A lower bound worked in full for triplet m-benzyne (C₆H₄) with C2–H1 at 1.3 Å, (4e, 4o)

The model geometry, chosen for the triplet, is planar C2v, with these bond lengths in Å: C1–C2, C2–C3 1.38; C1–C6, C3–C4 1.38; C4–C5, C5–C6 1.40; C2–H1 1.09; C4–H2, C6–H4 1.09; C5–H3 1.09. Angles: C3–C4–C5 117°, C6–C5–C4 121°, H2–C4–C5 121°. From there C2–H1 is set to 1.3 Å, the pieces moving rigidly. H is the Coulomb Hamiltonian of 4 electrons in the 4 natural orbitals of a ³B₂ CASSCF/6-31G solution, with 18 inner orbitals (9 a₁, 1 a₂, 2 b₁, 6 b₂) kept full.

Orbitals (C2v labels; main atomic weights):
1 (a₁): σ(C2–H1); H1 1s 43%, C2 2p 43%
2 (b₂): nonbonding; C1/C3 2p 84%, C1/C3 2s 10%
3 (a₁): nonbonding; C1/C3 2p 72%, C1/C3 2s 22%
4 (a₁): σ*(C2–H1); H1 1s 53%, C2 2p 28%

With E_pq = Σ_σ a†_pσ a_qσ, and leaving out the constant energy of the nuclei and inner orbitals, H = Σ h_pq E_pq + ½ Σ (pq|rs)(E_pq E_rs − δ_qr E_ps). The integrals below, rounded to whole millihartrees (mEh), define this finite model, whose lower bounds say nothing about the continuum. Those not related to them by permutation symmetry are zero.
h₁₁ = −1705, h₂₂ = −1105, h₃₃ = −1202, h₄₄ = −1073, h₁₃ = 8, h₁₄ = 91, h₃₄ = 36
(11|11) = 599, (22|22) = 400, (33|33) = 398, (44|44) = 648, (11|22) = 253, (11|33) = 268, (11|44) = 603, (22|33) = 396, (22|44) = 253, (33|44) = 268
(12|12) = 4, (13|13) = 14, (14|14) = 166, (23|23) = 203, (24|24) = 4, (34|34) = 10
(11|13) = −49, (11|14) = −8, (11|34) = −28, (12|23) = 25, (12|24) = 1, (13|14) = −20, (13|22) = 22, (13|33) = 19, (13|34) = 8, (13|44) = −51, (14|22) = −42, (14|33) = −35, (14|34) = −27, (14|44) = 3, (22|34) = 20, (23|24) = 22, (33|34) = 19, (34|44) = −34

Enclose its lowest triplet energy E by a trial state and a certificate short enough to check.

Energy bounds are rounded outwards (lower ones down, upper ones up), and floors on eigenvalues and the certificate's constant are rounded down. Gaps come from the printed energies.

The determinant Φ with occupations |2110⟩ and parallel open spins has E₀ = 2h₁₁ + h₂₂ + h₃₃ + (11|11) + 2(11|22) + 2(11|33) + (22|33) − (12|12) − (13|13) − (23|23) = −3901. These orthogonal functions have its spin:
E₄₁²Φ/2, with coupling to Φ (14|14) = 166, lies −2h₁₁ + 2h₄₄ − (11|11) + (44|44) − 2(11|22) − 2(11|33) + 2(22|44) + 2(33|44) + (12|12) + (13|13) − (24|24) − (34|34) = 1317 above it
E₄₁E₄₃Φ, with coupling to Φ (14|34) = −27, lies −h₁₁ − h₃₃ + 2h₄₄ − (11|11) + (44|44) − (11|22) − 2(11|33) + 2(11|44) − (22|33) + 2(22|44) + (13|13) − (14|14) + (23|23) − (24|24) = 1384 above it
E₃₁E₄₁Φ, with coupling to Φ (13|14) = −20
On Φ and these, H − E₀ has the lower triangle [0; 166, 1317; −27, 70, 1384; −20, 41, −8, 1081]. The coefficients 1, −0.13, 0.03, 0.02 give E ≤ −3901 − 22.4135/1.0182 ≤ −3923.01. Full CI, which is numerically exact, gives E ≤ −3923.271, so the correlation energy E₀ − E is 22.271 mEh.

On 4 electrons, H is a sum over pairs of K = (h + h′)/3 + v, where h and h′ act on the pair's two electrons and v is their repulsion. A triplet has on average 2 singlet and 4 triplet pairs. Each costs at least K's lowest eigenvalue for its spin (the D condition). The normalized pair 11 has 2×(−1705)/3 + 599 = −537.7, and 12 has (−1705 − 1105)/3 + 253 ± 4. Here are K's blocks, as rounded lower triangles, each with a floor on its eigenvalues that was proved by exact elimination.
Singlet 11, 13, 14, 22, 33, 34, 44: [−537.7; −65.5, −687.0; 31.6, −36.0, −157.0; 4.0, 35.4, 1.4, −336.7; 14.0, 30.6, 11.3, 203.0, −403.3; −28.3, 3.3, −75.3, 31.1, 43.8, −480.3; 166.0, −38.2, 47.1, 4.0, 10.0, −31.1, −67.3] ≥ −718.9
Singlet 12, 23, 24: [−679.7; 49.7, −170.0; −10.7, 54.0, −469.0] ≥ −685.7
Triplet 12, 23, 24: [−687.7; 0.3, −576.0; 12.7, 10.0, −477.0] ≥ −688.5
Triplet 13, 14, 34: [−715.0; 4.0, −489.0; 12.7, −21.3, −500.3] ≥ −715.9
So E ≥ −2×718.9 − 4×715.9 = −4301.4, a gap of 1698% of the correlation energy.

Holes give the Q condition. The full shell has the Fock elements F₁₁ = −1705 + 599 + 2×253 − 4 + 2×268 − 14 + 2×603 − 166 = 958, F₂₂ = −1105 + 400 + 2×253 − 4 + 2×396 − 203 + 2×253 − 4 = 888, F₃₃ = −1202 + 398 + 2×268 − 14 + 2×396 − 203 + 2×268 − 10 = 833, F₄₄ = −1073 + 648 + 2×603 − 166 + 2×253 − 4 + 2×268 − 10 = 1643, F₁₃ = −78, F₁₄ = −77 and F₃₄ = 3, and the energy tr(h + F) = −763. Its 4 holes have −F for h and the same repulsion, and form 2 singlet and 4 triplet pairs.
Singlet 11, 13, 14, 22, 33, 34, 44: [−39.7; −32.5, −315.0; 25.0, −49.0, −98.0; 4.0, 35.4, 1.4, −192.0; 14.0, 63.6, 11.3, 203.0, −157.3; −28.3, −1.3, −52.0, 31.1, 25.5, −547.3; 166.0, −38.2, 40.5, 4.0, 10.0, −49.5, −447.3] ≥ −578.2
Singlet 12, 23, 24: [−358.3; 73.0, 25.3; −15.3, 41.0, −586.7] ≥ −591.3
Triplet 12, 23, 24: [−366.3; −23.0, −380.7; 17.3, −3.0, −594.7] ≥ −596.1
Triplet 13, 14, 34: [−343.0; −9.0, −430.0; 17.3, 2.0, −567.3] ≥ −568.8
So E ≥ −763 − 2×591.3 − 4×596.1 = −4330.0, a gap of 1826%.

Subtracting squares first does better. Let γ_pq = ⟨E_pq⟩ and Γ_pq,rs = Σ_στ ⟨a†_pσ a†_qτ a_sτ a_rσ⟩ = Γ_qp,sr = Γ_rs,pq in a real state, so that ⟨H⟩ = Σ h_pq γ_pq + ½ Σ (pr|qs) Γ_pq,rs. ‖B‖² is ⟨B†B⟩ summed over any spin components, P†_pq = a†_p↑a†_q↓ + a†_q↑a†_p↓ (one term if p = q), T†_pq creates a normalized triplet pair, and σ_pq = a†_p σ a_q with Pauli's matrices.
s₁ = ‖P†₁₁ − 0.17P†₁₃ + 0.14P†₄₄ − 0.04P†₃₄‖² = 1.0806 − 1.0289γ₁₁ − 0.0305γ₃₃ − 0.0212γ₄₄ + 0.34γ₁₃ − 0.0136γ₁₄ + 0.0112γ₃₄ + 0.5Γ₁₁,₁₁ + 0.0289Γ₁₃,₁₃ + 0.0289Γ₁₃,₃₁ + 0.0016Γ₃₄,₃₄ + 0.0016Γ₃₄,₄₃ + 0.0098Γ₄₄,₄₄ − 0.34Γ₁₁,₁₃ − 0.08Γ₁₁,₃₄ + 0.14Γ₁₁,₄₄ + 0.0136Γ₁₃,₃₄ + 0.0136Γ₁₃,₄₃ − 0.0476Γ₁₃,₄₄ − 0.0112Γ₃₄,₄₄
s₂ = ‖P†₁₄ + 0.24P†₁₁ − 0.16P†₁₃ + 0.04P†₄₄‖² = 2.1104 − 1.0832γ₁₁ − 0.0256γ₃₃ − 1.0016γ₄₄ + 0.0768γ₁₃ − 0.56γ₁₄ + 0.32γ₃₄ + 0.0288Γ₁₁,₁₁ + 0.0256Γ₁₃,₁₃ + 0.0256Γ₁₃,₃₁ + Γ₁₄,₁₄ + Γ₁₄,₄₁ + 0.0008Γ₄₄,₄₄ − 0.0768Γ₁₁,₁₃ + 0.48Γ₁₁,₁₄ + 0.0096Γ₁₁,₄₄ − 0.32Γ₁₃,₁₄ − 0.32Γ₁₃,₄₁ − 0.0128Γ₁₃,₄₄ + 0.08Γ₁₄,₄₄
s₃ = ‖E₃₂ + 0.7E₂₃ + 0.22E₁₂‖² = 1.0484γ₂₂ + 0.49γ₃₃ + 0.0484Γ₁₂,₂₁ + 1.49Γ₂₃,₃₂ + 0.44Γ₁₂,₂₃ + 0.308Γ₁₃,₂₂ + 1.4Γ₂₂,₃₃
s₄ = ‖P†₃₃ + 0.36P†₁₁‖² = 1.1296 − 0.1296γ₁₁ − γ₃₃ + 0.0648Γ₁₁,₁₁ + 0.5Γ₃₃,₃₃ + 0.36Γ₁₁,₃₃
s₅ = ‖T†₁₄ − 0.1T†₁₃‖² = 3.03 − 1.515γ₁₁ − 0.015γ₃₃ − 1.5γ₄₄ + 0.3γ₃₄ + 0.005Γ₁₃,₁₃ − 0.005Γ₁₃,₃₁ + 0.5Γ₁₄,₁₄ − 0.5Γ₁₄,₄₁ − 0.1Γ₁₃,₁₄ + 0.1Γ₁₃,₄₁
s₆ = ‖P†₁₁ + 0.45P†₁₃ − 0.17P†₁₄ + 0.12P†₄₄‖² = 1.4772 − 1.2314γ₁₁ − 0.2025γ₃₃ − 0.0433γ₄₄ − 0.9γ₁₃ + 0.3808γ₁₄ + 0.153γ₃₄ + 0.5Γ₁₁,₁₁ + 0.2025Γ₁₃,₁₃ + 0.2025Γ₁₃,₃₁ + 0.0289Γ₁₄,₁₄ + 0.0289Γ₁₄,₄₁ + 0.0072Γ₄₄,₄₄ + 0.9Γ₁₁,₁₃ − 0.34Γ₁₁,₁₄ + 0.12Γ₁₁,₄₄ − 0.153Γ₁₃,₁₄ − 0.153Γ₁₃,₄₁ + 0.108Γ₁₃,₄₄ − 0.0408Γ₁₄,₄₄
s₇ = ‖E₂₄ + 0.98E₁₂ + 0.41E₂₃ + 0.07E₂₁‖² = 0.0049γ₁₁ + 0.9604γ₂₂ + 0.1681γ₃₃ + γ₄₄ + 0.0574γ₁₃ + 0.14γ₁₄ + 0.82γ₃₄ + 0.9653Γ₁₂,₂₁ + 0.1681Γ₂₃,₃₂ + Γ₂₄,₄₂ + 0.1372Γ₁₁,₂₂ + 0.0574Γ₁₂,₂₃ + 0.14Γ₁₂,₂₄ + 0.8036Γ₁₃,₂₂ + 1.96Γ₁₄,₂₂ + 0.82Γ₂₃,₄₂
s₈ = ‖P†₁₃ + 0.17P†₁₁ + 0.06P†₃₄ − 0.01P†₄₄‖² = 2.0362 − 1.0289γ₁₁ − 1.0036γ₃₃ − 0.0037γ₄₄ − 0.34γ₁₃ − 0.12γ₁₄ + 0.0012γ₃₄ + 0.01445Γ₁₁,₁₁ + Γ₁₃,₁₃ + Γ₁₃,₃₁ + 0.0036Γ₃₄,₃₄ + 0.0036Γ₃₄,₄₃ + 0.00005Γ₄₄,₄₄ + 0.34Γ₁₁,₁₃ + 0.0204Γ₁₁,₃₄ − 0.0017Γ₁₁,₄₄ + 0.12Γ₁₃,₃₄ + 0.12Γ₁₃,₄₃ − 0.02Γ₁₃,₄₄ − 0.0012Γ₃₄,₄₄
s₉ = ‖P†₃₃ − 0.71P†₁₃‖² = 2.0082 − 0.5041γ₁₁ − 1.5041γ₃₃ + 1.42γ₁₃ + 0.5041Γ₁₃,₁₃ + 0.5041Γ₁₃,₃₁ + 0.5Γ₃₃,₃₃ − 1.42Γ₁₃,₃₃
s₁₀ = ‖σ₁₄ − 0.13σ₄₁ − 0.03σ₃₃‖² = 0.0507γ₁₁ + 0.0027γ₃₃ + 3γ₄₄ − 2.0338Γ₁₄,₁₄ − 1.0169Γ₁₄,₄₁ − 0.0027Γ₃₃,₃₃ + 0.78Γ₁₁,₄₄ + 0.1044Γ₁₃,₃₄ + 0.0522Γ₁₃,₄₃

In ⟨H⟩ − 430s₁ − 129s₂ − 112s₃ − 30.9s₄ − 119.7s₅ − 18s₆ − 14s₇ − 6s₈ − 6.7s₉ − 36.8s₁₀, these coefficients change:
constant: −1.0806×430 − 2.1104×129 − 1.1296×30.9 − 3.03×119.7 − 1.4772×18 − 2.0362×6 − 2.0082×6.7 ≥ −1186.76
γ₁₁: −1705 + 1.0289×430 + 1.0832×129 + 0.1296×30.9 + 1.515×119.7 + 1.2314×18 − 0.0049×14 + 1.0289×6 + 0.5041×6.7 − 0.0507×36.8 ≈ −907.71
γ₂₂: −1105 − 1.0484×112 − 0.9604×14 ≈ −1235.87
γ₃₃: −1202 + 0.0305×430 + 0.0256×129 − 0.49×112 + 30.9 + 0.015×119.7 + 0.2025×18 − 0.1681×14 + 1.0036×6 + 1.5041×6.7 − 0.0027×36.8 ≈ −1190.48
γ₄₄: −1073 + 0.0212×430 + 1.0016×129 + 1.5×119.7 + 0.0433×18 − 14 + 0.0037×6 − 3×36.8 ≈ −878.73
γ₁₃: 16 − 0.34×430 − 0.0768×129 + 0.9×18 − 0.0574×14 + 0.34×6 − 1.42×6.7 ≈ −132.18
γ₁₄: 182 + 0.0136×430 + 0.56×129 − 0.3808×18 − 0.14×14 + 0.12×6 ≈ 251.99
γ₃₄: 72 − 0.0112×430 − 0.32×129 − 0.3×119.7 − 0.153×18 − 0.82×14 − 0.0012×6 ≈ −24.25
Γ₁₁,₁₁: 299.5 − 0.5×430 − 0.0288×129 − 0.0648×30.9 − 0.5×18 − 0.01445×6 ≈ 69.7
Γ₁₂,₂₁: 4 − 0.0484×112 − 0.9653×14 ≈ −14.94
Γ₁₃,₁₃: 268 − 0.0289×430 − 0.0256×129 − 0.005×119.7 − 0.2025×18 − 6 − 0.5041×6.7 ≈ 238.65
Γ₁₃,₃₁: 14 − 0.0289×430 − 0.0256×129 + 0.005×119.7 − 0.2025×18 − 6 − 0.5041×6.7 ≈ −14.15
Γ₁₄,₁₄: 603 − 129 − 0.5×119.7 − 0.0289×18 + 2.0338×36.8 ≈ 488.47
Γ₁₄,₄₁: 166 − 129 + 0.5×119.7 − 0.0289×18 + 1.0169×36.8 ≈ 133.75
Γ₂₃,₃₂: 203 − 1.49×112 − 0.1681×14 ≈ 33.77
Γ₂₄,₄₂: 4 − 14 = −10
Γ₃₃,₃₃: 199 − 0.5×30.9 − 0.5×6.7 + 0.0027×36.8 ≈ 180.3
Γ₃₄,₃₄: 268 − 0.0016×430 − 0.0036×6 ≈ 267.29
Γ₃₄,₄₃: 10 − 0.0016×430 − 0.0036×6 ≈ 9.29
Γ₄₄,₄₄: 324 − 0.0098×430 − 0.0008×129 − 0.0072×18 − 0.00005×6 ≈ 319.55
Γ₁₁,₁₃: −98 + 0.34×430 + 0.0768×129 − 0.9×18 − 0.34×6 ≈ 39.87
Γ₁₁,₁₄: −16 − 0.48×129 + 0.34×18 = −71.8
Γ₁₁,₂₂: 4 − 0.1372×14 ≈ 2.08
Γ₁₁,₃₃: 14 − 0.36×30.9 ≈ 2.88
Γ₁₁,₃₄: −40 + 0.08×430 − 0.0204×6 ≈ −5.72
Γ₁₁,₄₄: 166 − 0.14×430 − 0.0096×129 − 0.12×18 + 0.0017×6 − 0.78×36.8 ≈ 73.71
Γ₁₂,₂₃: 50 − 0.44×112 − 0.0574×14 ≈ −0.08
Γ₁₂,₂₄: 2 − 0.14×14 = 0.04
Γ₁₃,₁₄: −56 + 0.32×129 + 0.1×119.7 + 0.153×18 ≈ 0
Γ₁₃,₂₂: 50 − 0.308×112 − 0.8036×14 ≈ 4.25
Γ₁₃,₃₃: 38 + 1.42×6.7 ≈ 47.51
Γ₁₃,₃₄: 16 − 0.0136×430 − 0.12×6 − 0.1044×36.8 ≈ 5.59
Γ₁₃,₄₁: −40 + 0.32×129 − 0.1×119.7 + 0.153×18 ≈ −7.94
Γ₁₃,₄₃: −70 − 0.0136×430 − 0.12×6 − 0.0522×36.8 ≈ −78.49
Γ₁₃,₄₄: −54 + 0.0476×430 + 0.0128×129 − 0.108×18 + 0.02×6 ≈ −33.7
Γ₁₄,₂₂: 2 − 1.96×14 = −25.44
Γ₁₄,₄₄: 6 − 0.08×129 + 0.0408×18 ≈ −3.59
Γ₂₂,₃₃: 203 − 1.4×112 = 46.2
Γ₂₃,₄₂: 44 − 0.82×14 = 32.52
Γ₃₄,₄₄: −68 + 0.0112×430 + 0.0012×6 ≈ −63.18
Sharing each, unrounded, among its equal moments gives new integrals, and a new K.
Singlet 11, 13, 14, 22, 33, 34, 44: [−465.75; −2.97, −474.90; 8.63, −8.01, 26.75; 2.08, 3.01, −17.99, −423.91; 2.88, 2.44, 11.31, 46.20, −433.05; −4.05, 5.55, −100.03, 31.11, 21.15, −413.15; 73.71, −23.83, 56.86, 4.00, 10.00, −50.39, 53.29] ≥ −476.47
Singlet 12, 23, 24: [−476.46; −0.07, −379.01; 0.02, 32.22, −461.86] ≥ −476.47
Triplet 12, 23, 24: [−446.59; −0.01, −446.55; 0.02, −0.30, −441.86] ≥ −446.60
Triplet 13, 14, 34: [−446.59; −0.07, −240.76; 0.04, −46.03, −431.73] ≥ −446.60
So E ≥ −1186.76 − 2×476.47 − 4×446.60 = −3926.10, a gap of 13%, and with the short trial state −3926.10 ≤ E ≤ −3923.01.

What each square buys, with the weights optimized afresh each time:
square | E ≥ with those up to it | E ≥ with all but it
s₁ | −4088.8 | −4162
s₂ | −4028.1 | −3958.6
s₃ | −4004.6 | −4010.9
s₄ | −3984.6 | −3938.3
s₅ | −3967.0 | −3953.1
s₆ | −3947.0 | −3943.7
s₇ | −3941.9 | −3941.5
s₈ | −3933.4 | −3930.9
s₉ | −3929.5 | −3930.2
s₁₀ | −3925.5 | −3929.5

A semidefinite program over all squares of aa, a†a† and a†a (DQG) certifies −3923.610 (a gap of 1.5%, in 0.04 s). Adding T1 and T2′, the sums of two squares of cubic operators whose three-electron terms cancel, gives −3923.272 (exact but for rounding).